Bottom of the lowest band, from local energies, in a hexagonal lattice with space group P6/mcc

A particle in the infinite continuum has H = −∇² + V, where

V = −2 C₁
C₁ = [cos(3x − 2y) − cos(3x − y) − cos(2x − 3y) + cos(2x + y) + cos(x − 3y) − cos(x + 2y)] cos z

The coordinates are the phases bᵢ·r of the cell's reciprocal basis, so ∇² = ∂x² + ∂x∂y + ∂y² + 0.5∂z², with energies in units of ħ²b₁²/2m. Reciprocal vectors G = (h, j, l) have integer entries, and |G|² = h² + hj + j² + 0.5l². Bound the least energy E₀, which is measured from V's mean.

Bounds are rounded outwards (lower ones down, upper ones up). Percentages come from the printed numbers.

Term by term V ≥ −(2×6) = −12, and subdividing the cell proves V ≥ v = −7.73. To improve on E₀ ≥ −7.73, write H = (∇ + ∇S)†·(∇ + ∇S) + ε, with S real and periodic. Here ε = V + ∇²S − |∇S|² is the local energy of exp(−S). The first term is nonnegative and annihilates exp(−S), so min ε ≤ E₀ ≤ max ε (Barta).

Build S from C₁. Each symmetrized wave C below has −∇²C = tC, so its coefficient in ∇Cᵢ·∇Cⱼ is that in CᵢCⱼ times (tᵢ + tⱼ − t)/2.

wave | t | size at most
C₁ | 7.5 | 6
C₂ = cos x + cos y + cos(x − y) | 1 | 3
C₃ = cos 2z | 2 | 1
C₄ = cos(2x − y) + cos(x − 2y) + cos(x + y) | 3 | 3
C₅ = [cos x + cos y + cos(x − y)] cos 2z | 3 | 3
C₆ = [cos(2x − y) + cos(x − 2y) + cos(x + y)] cos 2z | 5 | 3
C₇ = cos(3x − 2y) + cos(3x − y) + cos(2x − 3y) + cos(2x + y) + cos(x − 3y) + cos(x + 2y) | 7 | 6
C₈ = [cos(3x − 2y) + cos(3x − y) + cos(2x − 3y) + cos(2x + y) + cos(x − 3y) + cos(x + 2y)] cos 2z | 9 | 6
C₉ = cos(4x − 2y) + cos(2x − 4y) + cos(2x + 2y) | 12 | 3
C₁₀ = [cos(4x − 2y) + cos(2x − 4y) + cos(2x + 2y)] cos 2z | 14 | 3
C₁₁ = cos 4x + cos 4y + cos(4x − 4y) | 16 | 3
C₁₂ = [cos 4x + cos 4y + cos(4x − 4y)] cos 2z | 18 | 3
C₁₃ = cos(5x − 4y) + cos(5x − y) + cos(4x − 5y) + cos(4x + y) + cos(x − 5y) + cos(x + 4y) | 21 | 6
C₁₄ = [cos(5x − 4y) + cos(5x − y) + cos(4x − 5y) + cos(4x + y) + cos(x − 5y) + cos(x + 4y)] cos 2z | 23 | 6
C₁₅ = cos 5x + cos 5y + cos(5x − 5y) | 25 | 3
C₁₆ = cos(6x − 3y) + cos(3x − 6y) + cos(3x + 3y) | 27 | 3
C₁₇ = [cos 5x + cos 5y + cos(5x − 5y)] cos 2z | 27 | 3
C₁₈ = cos(6x − 4y) + cos(6x − 2y) + cos(4x − 6y) + cos(4x + 2y) + cos(2x − 6y) + cos(2x + 4y) | 28 | 6
C₁₉ = [cos(6x − 3y) + cos(3x − 6y) + cos(3x + 3y)] cos 2z | 29 | 3
C₂₀ = [cos(6x − 4y) + cos(6x − 2y) + cos(4x − 6y) + cos(4x + 2y) + cos(2x − 6y) + cos(2x + 4y)] cos 2z | 30 | 6

C₁² = 3/2 − (1/2) C₂ + (3/2) C₃ − (1/2) C₄ − (1/2) C₅ − (1/2) C₆ + (1/2) C₇ + (1/2) C₈ − (1/2) C₉ − (1/2) C₁₀ − (1/2) C₁₁ − (1/2) C₁₂ + (1/2) C₁₃ + (1/2) C₁₄ − (1/2) C₁₅ − (1/2) C₁₆ − (1/2) C₁₇ + (1/4) C₁₈ − (1/2) C₁₉ + (1/4) C₂₀, so |∇C₁|² = 45/4 − (7/2) C₂ + (39/4) C₃ − 3 C₄ − 3 C₅ − (5/2) C₆ + 2 C₇ + (3/2) C₈ − (3/4) C₉ − (1/4) C₁₀ + (1/4) C₁₁ + (3/4) C₁₂ − (3/2) C₁₃ − 2 C₁₄ + (5/2) C₁₅ + 3 C₁₆ + 3 C₁₇ − (13/8) C₁₈ + (7/2) C₁₉ − (15/8) C₂₀

For S = s₁C₁, ε has mean −11.25 s₁², and its terms include C₁ times −2 − 7.5 s₁.

The coefficient −4/15 would make ∇²S cancel V. Tuned for a term-by-term estimate, S = −0.14 C₁ gives
ε = −0.2205 − 0.95 C₁ + 0.0686 C₂ − 0.1911 C₃ + 0.0588 C₄ + 0.0588 C₅ + 0.049 C₆ − 0.0392 C₇ − 0.0294 C₈ + 0.0147 C₉ + 0.0049 C₁₀ − 0.0049 C₁₁ − 0.0147 C₁₂ + 0.0294 C₁₃ + 0.0392 C₁₄ − 0.049 C₁₅ − 0.0588 C₁₆ − 0.0588 C₁₇ + 0.03185 C₁₈ − 0.0686 C₁₉ + 0.03675 C₂₀.
The waves add up to at most 8.655 in size, so E₀ ≥ −8.88, which is no better than v.

Tuned for the true minimum, S = −0.18 C₁ gives
ε = −0.3645 − 0.65 C₁ + 0.1134 C₂ − 0.3159 C₃ + 0.0972 C₄ + 0.0972 C₅ + 0.081 C₆ − 0.0648 C₇ − 0.0486 C₈ + 0.0243 C₉ + 0.0081 C₁₀ − 0.0081 C₁₁ − 0.0243 C₁₂ + 0.0486 C₁₃ + 0.0648 C₁₄ − 0.081 C₁₅ − 0.0972 C₁₆ − 0.0972 C₁₇ + 0.05265 C₁₈ − 0.1134 C₁₉ + 0.06075 C₂₀.
Subdivision proves −3.01 ≤ ε ≤ 2.6 everywhere.

Since min ε is concave in S, it can be maximized numerically, and then proved by subdivision. The listed waves join S in order of their terms' sizes in the last ε above. The shortfall is measured from the upper end of −1.070 ≤ E₀ ≤ −1.069, which Ritz's method and a Schur complement give in 521 fully symmetric functions (the ground state is positive, so it has that symmetry).

waves in S | rounded coefficient of C₁ | E₀ ≥ | relative shortfall | time
C₁ | −0.17 | −3.01 | 182% | 0.2 s
+ C₇, C₁₄ | −0.20 | −2.77 | 159% | 2.0 s
+ C₂, C₁₉, C₂₀ | −0.22 | −2.31 | 116% | 0.9 s
+ C₃, C₄, C₅, C₈, C₁₈ | −0.21 | −1.75 | 64% | 0.9 s
+ C₆, C₉, C₁₀, C₁₁, C₁₂, C₁₃, C₁₅, C₁₆, C₁₇ | −0.23 | −1.54 | 44% | 1.2 s

Add one wave to C₁ and optimize again, for six of the 19 others. C₃ with a rounded coefficient of −0.34 gives E₀ ≥ −2.40 (removing 31% of the shortfall), C₇ with −0.0031 gives −2.93 (4.1%) and C₁₉ with −0.0061 gives −2.83 (9.3%). C₂, C₁₄ and C₂₀ each remove little or nothing.

Second-order perturbation theory gives −2²×(3/2)/7.5 ≈ −0.8000, which is provably too high, by about 25% of |E₀|.